Spin-3/2 Ising model on the strained honeycomb lattice, with J₁, J₂, J₃, h and D

The infinite strained honeycomb lattice has sites (0,0), (0,2), repeated with periods (1,3) and (−1,3), with metric R² = 4x² + y². Each site has a doubled spin S = ±1 or ±3, and H = Σ J SᵢSⱼ + Σ D Sᵢ² − Σ h Sᵢ, counting each pair once, with couplings labelled by symmetry class.

class | R² | example | pairs per site
1 | 4 | (0,0) to (0,2) | 1/2
2 | 5 | (1,−1) to (0,0) | 1
3 | 13 | (0,0) to (1,3) | 2

Bound the ground-state energy per site, E₀, for (J₁, J₂, J₃, h, D) = (10, 3, 2, 58, 4), (5, 4, 1, 37, 3), (6, 4, 1, 14, 3) and (5, 3, 4, 35, 4).

With spatial averages M = ⟨S⟩, Q = ⟨S²⟩ and C = ⟨SᵢSⱼ⟩, the energy per site is E = (1/2)J₁C₁ + J₂C₂ + 2J₃C₃ − hM + DQ. An inequality that holds in every state of a small cluster can be averaged over all the cluster's symmetry images. That makes it a linear constraint on these moments in any configuration, periodic or not. Below, a, b, c, … are the values on a cluster's sites, in order, and brackets give the classes of their pairs. Each step adds a constraint that the last optimum violates, and minimizes E again. The steps were picked from a wider search, with the final certificate known.

For (10, 3, 2, 58, 4), E = −58M + 4Q + 5C₁ + 3C₂ + 4C₃. Term by term, E ≥ −278 at the moments (M, Q, C₁, C₂, C₃) = (3, 1, −9, −9, −9).
On the site a (0,0), ⟨(a−2)²⟩ = 4 − 4M + Q ≥ 1, as the sum is odd, so L₁ = 3 − 4M + Q ≥ 0. It was −8 at the last optimum; now linear programming gives E ≥ −246 at (3, 9, −9, −9, −9).
On (0,0), (0,2) [in class 1], −3a − 3b + ab ≥ −9 in all 4² states, so L₂ = 9 − 6M + C₁ ≥ 0. It was −18; now E ≥ −156 at (3, 9, 9, −9, −9).
On (0,0), (1,3) [in class 3], −3a − 3b + ab ≥ −9 in all 4² states, so L₃ = 9 − 6M + C₃ ≥ 0. It was −18; now E ≥ −108 at (1, 1, −3, −9, −3).
On (1,−1), (0,0) [in class 2], −3a − 3b + ab ≥ −9 in all 4² states, so L₄ = 9 − 6M + C₂ ≥ 0. It was −6; now E ≥ −104 at (0, 1, −9, −9, −9).
On the triangle a (1,−1), b (0,0), c (0,2) [bc in class 1; ab in 2; ac in 3], (a+b+c−4)² ≥ 1 gives L₅ = 15 − 24M + 3Q + 2C₁ + 2C₂ + 2C₃ ≥ 0. It was −36; now E ≥ −60 at (2, 5, 3, 3, 3).
On the sites of L₅, (a+b+c−6)² ≥ 1 gives L₆ = 35 − 36M + 3Q + 2C₁ + 2C₂ + 2C₃ ≥ 0. It was −4; now E ≥ −178/3 at (5/3, 19/3, 1, 1, 1).
The certificate is E + 178/3 = (7/3)L₂ + (4/3)L₃ + (1/3)L₄ + (7/6)L₅ + (1/6)L₆, in which no term is negative. From above, a search of periodic cells suggests S = −1 where y ≡ 0, 5 mod 9; otherwise S = +3 (6-site cell). Per cell SᵢSⱼ sums to 3 over 3, 6 over 6 and 12 over 12 pairs, which matches the optimum, so E₀ = −178/3.
Relative to the ordering energy (a uniformly random configuration’s energy minus this one’s), 20 + 178/3 = 238/3, the gap went 276%, 235%, 122%, 61%, 56%, 0.84%, 0, and dropping one constraint reopens it to 27% (L₂), 14% (L₃), 1.7% (L₄), 29% (L₅) or 0.84% (L₆). For general couplings the multipliers are (3J₁ − 4D)/6 on L₂, (6J₃ − 2D)/3 on L₃, (3J₂ − 2D)/3 on L₄, (3J₁ + 6J₂ + 12J₃ − h)/12 on L₅ and (h + 4D − 3J₁ − 6J₂ − 12J₃)/12 on L₆. Varying h alone, the proof holds for 56 ≤ h ≤ 72. Below 56 the structure is beaten by S = −3 where y ≡ 0, 5 mod 9; otherwise S = +3 (6-site cell), with moments (1, 9, −3, −3, −3).

For (5, 4, 1, 37, 3), E = −37M + 3Q + (5/2)C₁ + 4C₂ + 2C₃. With L₁ to L₆, E ≥ −75/2 at (0, 1, −9, −9, 9).
On the sites of L₅, (a+b+c−2)² ≥ 1 gives L₇ = 3 − 12M + 3Q + 2C₁ + 2C₂ + 2C₃ ≥ 0. It was −12; now E ≥ −71/2 at (1, 1, −3, −3, 9).
The certificate is E + 71/2 = (1/2)L₂ + 2L₄ + (5/6)L₅ + (1/6)L₇. Take S = −3 where y ≡ 0, 5 mod 9; otherwise S = +3 (6-site cell). Per cell SᵢSⱼ sums to −9 over 3, −18 over 6 and −36 over 12 pairs, and the moments are (1, 9, −3, −3, −3), so E₀ = −71/2.
Relative to the ordering energy, 15 + 71/2 = 101/2, the gap went 4.0%, 0, and dropping one constraint reopens it to 7.3% (L₂), 37% (L₄), 6.6% (L₅) or 4.0% (L₇). The simpler choice of S = +3 where y ≡ 0 mod 3; otherwise S = +1 (2-site cell) has moments (2, 5, 3, 3, 5), so the certificate's nonzero terms are L₅ = 4 and L₇ = 16, and it lies (5/6)·4 + (1/6)·16 = 6 above the lower bound.

For (6, 4, 1, 14, 3), E = −14M + 3Q + 3C₁ + 4C₂ + 2C₃. With L₁ to L₇, E ≥ −30 at (0, 5, −9, −9, 9).
On the sites of L₄, (a+b−1)² ≥ 1 gives L₈ = −2M + Q + C₂ ≥ 0. It was −4, but (0, 9, −9, −9, 3) still reaches −30.
On the sites of L₅, −12a − 18b − 6c + 3a² + 9b² + 12ab + 4ac + 6bc ≥ −18 in all 4³ states, so L₉ = 9 − 18M + 6Q + 3C₁ + 6C₂ + 2C₃ ≥ 0. It was −12; now E ≥ −26 at (−2, 9, −9, −9, −9).
On the sites of L₅, ab + ac + bc ≥ −9 in all 4³ states, so L₁₀ = 9 + C₁ + C₂ + C₃ ≥ 0. It was −18; now E ≥ −58/3 at (2/3, 23/3, −5, −5, 1).
On the sites of L₅, −6a − 12b − 6c + 3b² + 4ab + 2ac + 4bc ≥ −27 in all 4³ states, so L₁₁ = 27 − 24M + 3Q + 4C₁ + 4C₂ + 2C₃ ≥ 0. It was −4; now E ≥ −18 at (3/5, 37/5, −3, −27/5, −3/5).
The certificate is E + 18 = (1/3)L₉ + (2/3)L₁₀ + (1/3)L₁₁. Take S = −3 where y ≡ 2 mod 3; otherwise S = +3 (2-site cell). Per cell SᵢSⱼ sums to −9 over 1, −18 over 2 and 36 over 4 pairs, and the moments are (0, 9, −9, −9, 9), so E₀ = −18.
Relative to the ordering energy, 15 + 18 = 33, the gap went 36%, 36%, 24%, 4.0%, 0, and dropping one constraint reopens it to 7.6% (L₉), 24% (L₁₀) or 4.0% (L₁₁).

For (5, 3, 4, 35, 4), E = −35M + 4Q + (5/2)C₁ + 3C₂ + 8C₃. With L₁ to L₁₁, E ≥ −109/2 at (0, 5, 5, −5, −9).
On the sites of L₅, −6a − 4b − 6c + 3a² + b² + 3c² + 4ab + 6ac + 4bc ≥ −3 in all 4³ states, so L₁₂ = 3 − 16M + 7Q + 4C₁ + 4C₂ + 6C₃ ≥ 0. It was −16; now E ≥ −93/2 at (0, 51/7, 51/7, −51/7, −9).
On the parallelogram a (1,−3), b (1,−1), c (0,0), d (0,2), add these lines, whose means follow the arrows:
  −6(a + d) − 12(b + c) → −36M
  3(b² + c²) → 6Q
  2(ab + cd) → 4C₁
  6bc → 6C₂
  4(ac + bd) → 8C₃
Over 4⁴ states the least sum is −36, so L₁₃ = 18 − 18M + 3Q + 2C₁ + 3C₂ + 4C₃ ≥ 0. It was −24/7; now E ≥ −627/14 at (0, 51/7, 27/7, −27/7, −9).
On the sites of L₁₃, add:
  −12(a + d) − 18(b + c) → −60M
  9(b² + c²) + 3(a² + d²) → 24Q
  8(ab + cd) → 16C₁
  18bc → 18C₂
  16(ac + bd) → 32C₃
Over 4⁴ states the least sum is −90, so L₁₄ = 45 − 30M + 12Q + 8C₁ + 9C₂ + 16C₃ ≥ 0. It was −108/7; now E ≥ −87/2 at (9/17, 129/17, −27/17, −27/17, −99/17).
The certificate is E + 87/2 = (7/2)L₃ + (1/4)L₁₂ + (5/12)L₁₃ + (1/12)L₁₄. Take S = −3 where x ≡ 0 mod 2; otherwise S = +3 (4-site cell). Per cell SᵢSⱼ sums to 18 over 2, −36 over 4 and −72 over 8 pairs, and the moments are (0, 9, 9, −9, −9), so −87/2 ≤ E₀ ≤ −81/2. The gap, (1/4)·12 = 3, comes from L₁₂ = 12. The search did not close it.
Relative to the ordering energy, 20 + 81/2 = 121/2, the gap went 23%, 9.9%, 7.1%, 5.0%, and dropping one constraint widens it to 53% (L₃), 7.9% (L₁₂), 7.7% (L₁₃) or 7.1% (L₁₄). The simpler choice of S = +3 where y ≡ 0 mod 3; otherwise S = +1 (2-site cell) has moments (2, 5, 3, 3, 5), so the certificate's nonzero terms are L₃ = 2, L₁₂ = 60, L₁₃ = 32 and L₁₄ = 176, and it lies (7/2)·2 + (1/4)·60 + (5/12)·32 + (1/12)·176 = 50 above the lower bound.

The searches whose results were kept took 0.4 s.